Closed-walk bounds for the Γ-matrix Kitaev model on a modulated square lattice, K = (3, 2, 1)

Spins 3/2, each with five anticommuting Hermitian matrices Γ that square to 1, sit on an infinite square lattice with a periodic pattern of couplings. Its 2D cell has eight sites (A1 to A4, B, C1, C2, D), and B(−1,0) is B shifted by (−1,0) cells. Each cell's 16 bonds form three symmetry classes:
class 1, K₁ = 3: A1–B, A2–B, A3–B, A4–B(−1,0) (making four-arm stars)
class 2, K₂ = 2: A1–C1, A1–C2(0,1), A2–C1, A2–C2, A3–C1(1,0), A3–C2, A4–C1, A4–C2(−1,1) (making a connected net)
class 3, K₃ = 1: A1–D, A2–D(0,−1), A3–D(1,−1), A4–D (making four-arm stars)
A site uses a different Γ for each of its bonds in H = Σ K ΓᵢΓⱼ. Bound the ground-state energy per site, e, without assuming a flux sector.

Bounds are rounded outwards (lower ones down, upper ones up). Gaps come from the printed bounds.

Kitaev's mapping turns H into free Majorana fermions with conserved bond signs uᵢⱼ = −uⱼᵢ = ±1. For the best signs, e = −⟨|ε|⟩/2, averaged over the eigenvalues ε of Mᵢⱼ = iKuᵢⱼ. Row sums show |ε| ≤ 12. The moments μₙ = ⟨εⁿ⟩ count closed walks, and odd loops cancel against their reverses. Let w₁, w₂, w₃, w₄, w₅ be the mean product of iu around these loops, from −1 (π flux) to 1:
w₁: A1–B–A2–C1, four squares a cell
w₂: A1–C1–A4–D, four squares a cell
w₃: A1–B–A3–C2–A2–C1, four hexagons a cell
w₄: A1–B–A2–C1–A4–D, eight hexagons a cell
w₅: A1–C1–A4–D–A2(0,1)–C2(0,1), four hexagons a cell
With ΣK² = 18 at A1, 36 at B, 16 at C1 and 4 at D,
  μ₂ = 18
  μ₄ = 666 + 144w₁ + 16w₂
  μ₆ = 29448 + 13392w₁ + 1104w₂ + 864w₃ + 432w₄ + 96w₅
  μ₈ = 1400878 + 950688w₁ + 71328w₂ + 111744w₃ + 49536w₄ + 9344w₅ + 45316v
where −1 ≤ v ≤ 1 averages the 72 further loops a cell that 8 steps can trace.

Cauchy–Schwarz gives e ≥ −√μ₂/2 ≥ −2.1214. An even polynomial that touches t = |ε| from above at 3 and 6 uses more:
  32076 + 6075t² − 108t⁴ + t⁶ − 26244t = (t − 3)²(t − 6)²(99 + 18t + t²) ≥ 0.
Averaging gives 26244⟨|ε|⟩ ≤ 98946 − 2160w₁ − 624w₂ + 864w₃ + 432w₄ + 96w₅, which is at most 103122, at w₁ = −1, w₂ = −1, w₃ = 1, w₄ = 1 and w₅ = 1. So e ≥ −5729/2916 > −1.9647.

For a trial sector, take u = 1 along each bond as listed, but −1 on A2–B, A1–C2(0,1), A4–C1 and A3–D(1,−1), repeated in every cell. Then w₁ = −1, w₂ = −1, w₃ = 1, w₄ = 1 and w₅ = 1, and this sector has μ₄ = 506 and μ₆ = 16344. Hölder's inequality gives e ≤ −√(μ₂³/μ₄)/2 ≤ −1.6974, and polynomials under |ε| of degree 8, 12 and 60 give −1.8496, −1.8967 and −1.9267. An uncertified band sum is −1.9272.

Any even polynomial above |ε| on [0, 12] bounds e from below once every loop is given its worst flux. A linear program picks one of each degree, and Sturm's theorem checks it. The last two columns describe the uncertified optimum, and like the gap they use the loop relations.
degree | loop types | e ≥ | with loop relations | relative gap to −1.9267 | touches at t | w₁, w₂, w₃, w₄
2 | 0 | −2.1214 | −2.1214 | 10% | 4.2 | –
4 | 2 | −2.0794 | −2.0794 | 7.9% | 4.1, 12.0 | −1, −1
6 | 5 | −1.9591 | −1.9591 | 1.7% | 2.5, 5.8 | −1, −1, 1, 1
8 | 22 | −1.9591 | −1.9558 | 1.5% | 2.4, 5.7, 12.0 | −1, −1, 1, 1
10 | 66 | −1.9591 | −1.9381 | 0.59% | 2.0, 4.9, 6.3 | −0.98, −0.98, 1, 1
12 | 308 | −1.9591 | −1.9360 | 0.48% | 1.9, 4.6, 6.2, 12.0 | −0.98, −0.98, 1, 1
The 14154 loop relations at degree 12 are among the linear inequalities that follow when two loops' signs fix that of a third.

The best lower bound is the table's entry for degree 12 with loop relations, from a separate polynomial that isn't printed. So −1.9360 ≤ e ≤ −1.9267. At degree 12 with the loop relations, w₁ ≥ −0.84 would force e ≥ −1.9265, so over 92% of those squares have π flux; and w₂ ≥ −0.72 would force e ≥ −1.9265, so over 86% of those squares have π flux; and w₃ ≤ 0.8 would force e ≥ −1.9265, so over 90% of those hexagons have zero flux. Only w₁, w₂ and w₃ were tested in this way.